Glauber dynamics of the Ising antiferromagnet on the body-centred cubic lattice

Every site of the body-centred cubic lattice (each site has 8 neighbours) has a spin + or −. A configuration's weight has a factor 4/5 per bond with equal spins. At rate 1 each site is redrawn given the rest. Bound the generator's least nonzero decay rate Δ, for all large periodic systems whose sides are multiples of 6 cells.

All bounds and ranges are rounded outwards (lower limits down, upper ones up). The percentage width comes from the printed bounds.

Dobrushin's bound. A one-site difference between two coupled copies heals at rate 1. It spreads to a neighbour no faster than its influence, the total variation by which it changes that neighbour's law. So Δ ≥ 1 − Σ influence. Throughout, outside neighbours are treated as independent, even if shared or adjacent, which only adds cases. A site's law, as one neighbour (the partner) changes, with one row for each value of its odds:
other neighbours | odds +:− without the partner | P(+) if the partner is +, − | influence (decimals rounded up)
+++++++ | 16384:78125 | 65536/456161, 4096/19721 | 0.0641
++++++− | 1024:3125 | 4096/19721, 256/881 | 0.0829
+++++−− | 64:125 | 256/881, 16/41 | 0.0997
++++−−− | 4:5 | 16/41, 1/2 | 9/82
+++−−−− | 5:4 | 1/2, 25/41 | 9/82
++−−−−− | 125:64 | 25/41, 625/881 | 0.0997
+−−−−−− | 3125:1024 | 625/881, 15625/19721 | 0.0829
−−−−−−− | 78125:16384 | 15625/19721, 390625/456161 | 0.0641
Here 1 − (8·9/82) gives Δ ≥ 5/41.

Pairs. Minus the generator is a sum H of projectors hₓ = 1 − (conditional average over site x), which commute unless adjacent, so H² ≥ H + Σ{h,h′} over bonds. Also {h,h′} ≥ −c(h + h′), with c the two sites' maximal correlation given the rest. The largest distinct values:
their odds without each other | joint weights | c²
4:5, 4:5 | [[16,25], [25,25]] | 225²/(41·50·41·50) = 81/6724
So the largest c equals the largest influence, and this gains nothing on Dobrushin.

The coefficient of h may depend on the other sites, which h leaves alone. An exact check shows {h,h′} + ah + a′h′ ≥ 0 with these a, listed by the site's odds without its partner, for partner +, −:
16384:78125 → 0.106, 0.057; 78125:16384 → 0.057, 0.106; 1024:3125 → 0.114, 0.075; 3125:1024 → 0.075, 0.114; 64:125 → 0.117, 0.092; 125:64 → 0.092, 0.117; 4:5 → 0.115, 0.106; 5:4 → 0.106, 0.115
Over its bonds, a site's a add up, for example, to 0.057 + 7·0.114 = 0.855 amid +++++++−; 2·0.075 + 6·0.117 = 0.852 amid ++++++−−; 3·0.092 + 5·0.115 = 0.851 amid +++++−−−; 4·0.106 + 4·0.106 = 0.848 amid ++++−−−−; 3·0.092 + 5·0.115 = 0.851 amid +++−−−−−; 2·0.075 + 6·0.117 = 0.852 amid ++−−−−−−; 0.057 + 7·0.114 = 0.855 amid +−−−−−−−. The largest possible sum is 0.855, so Δ ≥ 0.145.

Clusters. A semidefinite program shares the products in H² among the bonds and the connected sets of k sites, so that each set's Σb{h,h′} + Σah is ≥ 0 for every boundary. Then Δ ≥ 1 − Σa, summed over the sets that contain a site.
k | shapes | boundary cases | Δ ≥ (each a constant) | Δ ≥ (each a depends on the neighbours) | unknowns in the latter | seconds
2 | 1 | 36 | 0.121 | 0.152 | 16 | 0.06
3 | 1 | 288 | 0.121 | 0.162 | 55 | 0.7
4 | 3 | 2758 | 0.129 | 0.165 | 129 | 42
Without the positive products of non-neighbours, k = 4 gives 0.163.

Upper bound. Δ ≤ ⟨H²⟩/⟨H⟩ for any test function. Take Σεₓuₓ, with u = 1, −1 on +, − and ε alternating in sign. With dₓ = hₓuₓ, the ratio is 1 + 2Σ_bonds Re(ε*ε′)⟨dd′⟩/Σ_sites |ε|²⟨d²⟩. Each average lies between its extremes over all boundary conditions of a surrounding patch:
patch | ⟨d²⟩ | ⟨dd′⟩ | Δ ≤
16 sites (0.2 s) | 0.747 to 0.923 | 0.0633 to 0.0973 | 0.452
20 sites (2 s) | 0.763 to 0.918 | 0.0664 to 0.0956 | 0.422
Per cell, the last is 1 + (−8·0.0664)/(0.918). So 0.165 ≤ Δ ≤ 0.422, a width of 61% of the upper bound.